A donor in a parabolic wire and a parallel magnetic field

The confinement has ω_x = 0.25 and ω_y = 0.5, and B = 0.5 lies along z. In effective atomic units and without spin, H = ½(p + A)² + 0.03125x² + 0.125y² − 1/r, with A = (−(1/3)y, (1/6)x, 0). Enclose E, the lowest level with even parity under (x, y) → (−x, −y) and even parity under z → −z, in the 3D continuum.

Bounds, including intermediate ones, are rounded outwards (lower ones down, upper ones up). Gaps and percentages come from the printed numbers.

Expanded, H = H₀ − 1/r with H₀ = ½p² + (13/288)x² + (13/72)y² + (1/6)x p_y − (1/3)y p_x. Its normal modes have Ω⁴ − 0.5625Ω² + 1/64 = 0, or Ω = 0.1712 and 0.7302, and motion along z is free. So its spectrum in the sector starts at E₀ ≈ 0.4507.

By the diamagnetic inequality, 0.445(p + A)² − 1/r ≥ −0.5/0.89. The rest of H is at least 0.1273, so E ≥ −0.4345. Giving 0.34p² to the attraction puts its level n = 1 at −0.5/0.68. Then H₀ − 0.34p² has Ω⁴ − (23/90)Ω² + 4.938e-6 = 0, or Ω = 0.004396 and 0.5055, so it's at least 0.2549. Together, E ≥ −0.4804. From above, the trial function e^(−λr) with nℓ, m = 1s, 0 has ⟨H⟩ = 0.5λ² − λ + (65/288)/λ², and λ = 1.2 gives E ≤ −0.3232.

To prove E ≥ ε, show that H − ε has no negative eigenvalue. For a share t of the kinetic energy, write H − ε = [t(p² + λ²)/2 − 1/r] + W. The bracket is diagonal in the Sturmians, which are Coulomb functions with the common exponent λ and ⟨1/r⟩ = 1. Its entries are tλn − 1, with n = radial nodes + ℓ + 1, so only the first few are negative. If W ≥ 0, then W ≥ WP(PWP)⁻¹PW for any projector P (Aronszajn), and with P on a few Sturmians that leaves a finite matrix. For one function φ, with w = ⟨s, Wφ⟩ on each Sturmian s, the determinant changes sign, so that one negative eigenvalue is lifted, if ⟨φ, Wφ⟩ + Σw²/(tλn − 1) < 0. Sturmians left out of a table have w = 0.

Take t = 0.58, λ = 1.5 and ε = −0.364. Then H₀ − 0.29p² has Ω⁴ − (433/1440)Ω² + 4.112e-4 = 0, or Ω = 0.03706 and 0.5471, so it's at least 0.29208. That is at least ε + tλ²/2 = 0.2885, so W ≥ 0. For the single Sturmian φ with nℓ, m = 1s, 0,
  Wφ = [0.63/r − 0.761 + (13/288)x² + (13/72)y² + (1/6)x p_y − (1/3)y p_x]φ.
The table has each operator's element between s and φ at λ = 1. By scaling, w is their sum with the weights −0.761/1.5 ≈ −0.507333, (13/288)/1.5³ ≈ 0.0133745, (13/72)/1.5³ ≈ 0.0534979, (1/6)/1.5 ≈ 0.111111 and (−1/3)/1.5 ≈ −0.222222, plus 0.63 for s = φ.
s (nℓ, m) | overlap | x² | y² | x p_y | y p_x | w | tλn − 1 | w²/(tλn − 1)
1s, 0 | 1 | 1 | 1 | 0 | 0 | 0.18954 | −0.13 | −0.27635
2s, 0 | −√2/2 | −3√2/2 | −3√2/2 | 0 | 0 | 0.21688 | 0.74 | 0.063563
3s, 0 | 0 | √3 | √3 | 0 | 0 | 0.11583 | 1.61 | 0.0083333
3d, 2 | 0 | 3/2 | −3/2 | 1/2 | 1/2 | −0.11574 | 1.61 | 0.0083203
3d, 0 | 0 | −√6/2 | −√6/2 | 0 | 0 | −0.081902 | 1.61 | 0.0041664
3d, −2 | 0 | 3/2 | −3/2 | −1/2 | −1/2 | −0.0046296 | 1.61 | 1.33e-5
4s, 0 | 0 | −1/2 | −1/2 | 0 | 0 | −0.033436 | 2.48 | 4.51e-4
4d, 2 | 0 | −√6/4 | √6/4 | 0 | 0 | 0.024570 | 2.48 | 2.43e-4
4d, 0 | 0 | 1/2 | 1/2 | 0 | 0 | 0.033436 | 2.48 | 4.51e-4
4d, −2 | 0 | −√6/4 | √6/4 | 0 | 0 | 0.024570 | 2.48 | 2.43e-4
The last column and ⟨φ, Wφ⟩ = 0.18954 add up to −0.0010 < 0. That lifts the bracket's only negative entry, so E ≥ −0.364.

Now P takes all Sturmians with n ≤ N. The upper bound is Rayleigh–Ritz's in the same shells, with its own λ, and both are checked in interval arithmetic.
N | functions | λ | t | lower | upper | gap/binding | seconds, given λ
1 | 1 | 1.4 | 0.64 | −0.3605 | −0.323 | 0.047 | 0.03
2 | 2 | 1.4 | 0.64 | −0.3603 | −0.335 | 0.032 | 0.04
3 | 6 | 1.5 | 0.57 | −0.3523 | −0.3492 | 0.0039 | 0.03
5 | 19 | 1.5 | 0.57 | −0.35114 | −0.35075 | 4.9e-4 | 0.03
7 | 44 | 2 | 0.35 | −0.350894 | −0.3508627 | 3.9e-5 | 0.03
10 | 110 | 2.5 | 0.23 | −0.35087327 | −0.35087240 | 1.1e-6 | 0.09
14 | 280 | 2.5 | 0.23 | −0.3508726605 | −0.3508726529 | 9.5e-9 | 0.4
With E₀ ≈ 0.45069390943, the binding energy obeys 0.8015665623 ≤ E₀ − E ≤ 0.8015665700, and relative gaps use its lower end. The earlier lower bounds fall short of the best upper one by 10% (diamagnetic inequality), 16% (shared kinetic energy) and 1.6% (one-function projection). For a host like ZnSe (mass 0.16, permittivity 9) the energy unit is 53.8 meV, so this level lies about 43.1 meV below E₀ at 37.1 T.

Perturbation theory from −1/2 adds 65/288 at first order, and −0.1825 (ℓ = 0) and −0.09524 (ℓ = 2) at second order. Its total, −0.552, is below the best lower bound by 25% of the binding energy.

Keeping only the lowest angular momenta, at N = 7 and the same λ, with t searched afresh:
max ℓ | its weight in ψ at N = 14 (uncertified) | lower | upper
0 | 0.9907 | −0.3586 | −0.337
2 | 0.0091 | −0.35128 | −0.35041
4 | 2.0e-4 | −0.350911 | −0.350843

The best Ritz function's moments (uncertified), with the first trial's in brackets, are ⟨1/r⟩ ≈ 1.18 (1.20), ⟨x²⟩ ≈ 0.628 (0.694), ⟨y²⟩ ≈ 0.512 (0.694), ⟨z²⟩ ≈ 0.766 (0.694) and ⟨L_z⟩ ≈ 0.00653 (0).

Other levels, bounded the same way:
sector | level | lower | upper | level − E ≥ | ≤
even m, odd in z | 1 | 0.19970 | 0.19993 | 0.55057 | 0.55081
odd m, even in z | 1 | 0.20508 | 0.20509 | 0.55595 | 0.55597
odd m, odd in z | 1 | 0.4283 | 0.4299 | 0.7791 | 0.7808

The sector's lowest level of H + gy² is concave in g, and its slope is the mean ⟨y²⟩. So the chords between lower bounds at ±g and E ≤ −0.3508726529 enclose that mean.
g | lower at g | lower at −g | mean ≥ | ≤
0.009 | −0.3463026424 | −0.3555170247 | 0.5077 | 0.5161
0.0009 | −0.3504123869 | −0.3513336771 | 0.51140 | 0.51225
0.00009 | −0.3508265997 | −0.3509187286 | 0.51170 | 0.51196